Relaxation rate of a facilitated spin chain with additive rates

In equilibrium the sites of an infinite chain independently hold 0 or 1, with probabilities 2/3 and 1/3. Site i is redrawn at a rate equal to the number of the sets {i + 1} and {i + 2} that hold only 1's. Bound the generator's gap Δ.

All bounds are rounded outwards (lower ones down, upper ones up). The percentage width comes from the printed bounds.

Minus the generator is H = Σhᵢ, where hᵢ = g(1 − average over site i), and the rate g depends on the context, which is written with a dot for that site. A site with 11 on its right is always mobile, so that string can spread to free any site, and only constants are invariant.

On 2 free sites (in parentheses) between fixed ones, the nonzero blocks of H are
(00,01,10,11)01: [[1,−1,0,0], [−2,3,0,−1], [0,0,1,−1], [0,−2,−2,4]]/3, characteristic polynomial x(x − 1)(3x² − 6x + 1), eigenvalues 0, (3 − √6)/3, 1, (3 + √6)/3
(00,01,10,11)10: [[2,−1,−1,0], [−2,4,0,−2], [−2,0,3,−1], [0,−4,−2,6]]/3, characteristic polynomial x(x − 1)(3x² − 12x + 10), eigenvalues 0, 1, (6 − √6)/3, (6 + √6)/3
(00,01,10,11)11: [[3,−2,−1,0], [−4,6,0,−2], [−2,0,4,−2], [0,−4,−4,8]]/3, characteristic polynomial x(x − 2)(3x² − 15x + 14), eigenvalues 0, (15 − √57)/6, 2, (15 + √57)/6
(01,11)00: [[1,−1], [−2,2]]/3, eigenvalues 0, 1

On 3 free sites, the slowest blocks of H are
(000,001,010,011,100,101,110,111)01: [[1,−1,0,0,0,0,0,0], [−2,4,0,−1,0,−1,0,0], [0,0,2,−1,0,0,−1,0], [0,−2,−2,6,0,0,0,−2], [0,0,0,0,1,−1,0,0], [0,−2,0,0,−2,5,0,−1], [0,0,−2,0,0,0,3,−1], [0,0,0,−4,0,−2,−2,8]]/3, characteristic polynomial x(x − 1)(x − 2)(3x² − 6x + 1)(9x³ − 45x² + 48x − 8), eigenvalues 0, (3 − √6)/3, 0.204, 1, 1.22, …
(000,001,010,011,100,101,110,111)10: [[2,−1,−1,0,0,0,0,0], [−2,5,0,−2,0,−1,0,0], [−2,0,4,−1,0,0,−1,0], [0,−4,−2,8,0,0,0,−2], [0,0,0,0,2,−1,−1,0], [0,−2,0,0,−2,6,0,−2], [0,0,−2,0,−2,0,5,−1], [0,0,0,−4,0,−4,−2,10]]/3, characteristic polynomial x(x − 1)(x − 2)(3x² − 12x + 10)(9x³ − 63x² + 108x − 32), eigenvalues 0, 0.373, 1, (6 − √6)/3, 2, …

Upper bounds. A test function Σₓe^(ikx)uₓ gives Δ ≤ f/S, its Dirichlet form over its variance, per site. Below, [w] is 1 where the string w occurs and 0 elsewhere. For u = [000000] at k = 0, f sums probability × rate × |change|² over one direction of each move that contributes: 00000(1→0)01 64/6561 × 2/3 × 4; 00000(1→0)10 64/6561 × 2/3 × 1; 00000(1→0)11 32/6561 × 4/3 × 1; 10000(1→0)01 32/6561 × 2/3 × 1. S is the Fourier sum of the covariances at all distances, and both come from unrounded values. The best few distinct bounds from each length of string, with k the best multiple of π/2 or π/3 for each u:
u | mean | covariance at distance 0, 1, … | k | S | f | Δ ≤
[0] | 2/3 | 2/9 | 0 | 2/9 | 4/27 | 2/3
[00] | 4/9 | 20/81, 8/81 | 0 | 4/9 | 52/243 | 13/27
[10] | 2/9 | 14/81, −4/81 | π | 22/81 | 32/243 | 16/33
[000] | 8/27 | 152/729, 80/729, 32/729 | 0 | 376/729 | 104/729 | 13/47
[100] | 4/27 | 92/729, −16/729, −16/729 | π/2 | 124/729 | 4/81 | 9/31
[0000] | 16/81 | 1040/6561, 608/6561, 320/6561, 128/6561 | 0 | 3152/6561 | 208/2187 | 39/197
[00000] | 32/243 | 0.114, 0.0704, 0.0412, 0.0217, … | 0 | 7840/19683 | 416/6561 | 39/245
[000000] | 64/729 | 0.0801, 0.0508, 0.0313, 0.0183, … | 0 | 0.308 | 832/19683 | 0.138
Optimizing u on 2, 3, 7, 9 sites (2, 4, 64, 256 parameters, 0.3 s) gives Δ ≤ 0.480, 0.244, 0.101, 0.0809.

Lower bounds. Let εₘ be the least nonzero level of m consecutive terms with the worst fixed boundary. Terms more than 2 apart commute, so their products are ≥ 0, and ‖h‖ ≤ 2. Squaring the block and adding its translates, as Knabe did, then gives Δ ≥ (mεₘ − 2² × 2)/(m − 2), which no length below makes positive. More flexibly, a semidefinite program makes Σᵢⱼhᵢhⱼ/(m − |i − j|) − γΣhᵢ/m + Y⊗1 − 1⊗Y ≥ 0 on the block, where Y acts on the excited states of m − 1 terms, within each class of strings that they connect. Over all translates Y cancels and only distant products are missing, so H² ≥ γH and Δ ≥ γ.
m | largest matrix | εₘ ≥ | that boundary | unknowns in Y | γ | seconds
3 | 8 | 0.1835 | …01 | 19 | fails (≈ −0.51) | 0.02
4 | 16 | 0.1164 | …01 | 91 | fails (≈ −0.28) | 0.03
5 | 32 | 0.1067 | …01 | 395 | fails (≈ −0.032) | 0.1
6 | 64 | 0.0908 | …01 | 1643 | fails (≈ −0.0026) | 1
7 | 128 | 0.0826 | …01 | 6699 | 0.0147 | 47
8 | 256 | 0.0753 | …01 | – | not run | 0.1

What mattered at m = 7. Each version of that inequality is limited by a worst block state (uncertified), whose products at distance 0, 1, … add up to about the best γ, in units of its energy. With Y = 0 it has 10, 8, 19, 12, 22, 11, 18% of its energy on successive terms, whereas Y forces equal shares.
version | % of its energy in the leading contexts | products by distance | γ
Y = 0 | ·01: 70, ·10: 21, ·11: 9 | 1.085, −0.339, −1.079, 0.066, 0.074, 0.004, 0.002 | none
no products beyond distance 2 | ·01: 66, ·10: 20, ·11: 14 | 1.144, −0.294, −1.081 | none
full | ·01: 66, ·10: 20, ·11: 14 | 1.1411, −0.2783, −0.9860, 0.0575, 0.0710, 0.0063, 0.0031 | 0.0147

So 0.0147 ≤ Δ ≤ 0.0809, a width of 82% of the upper bound.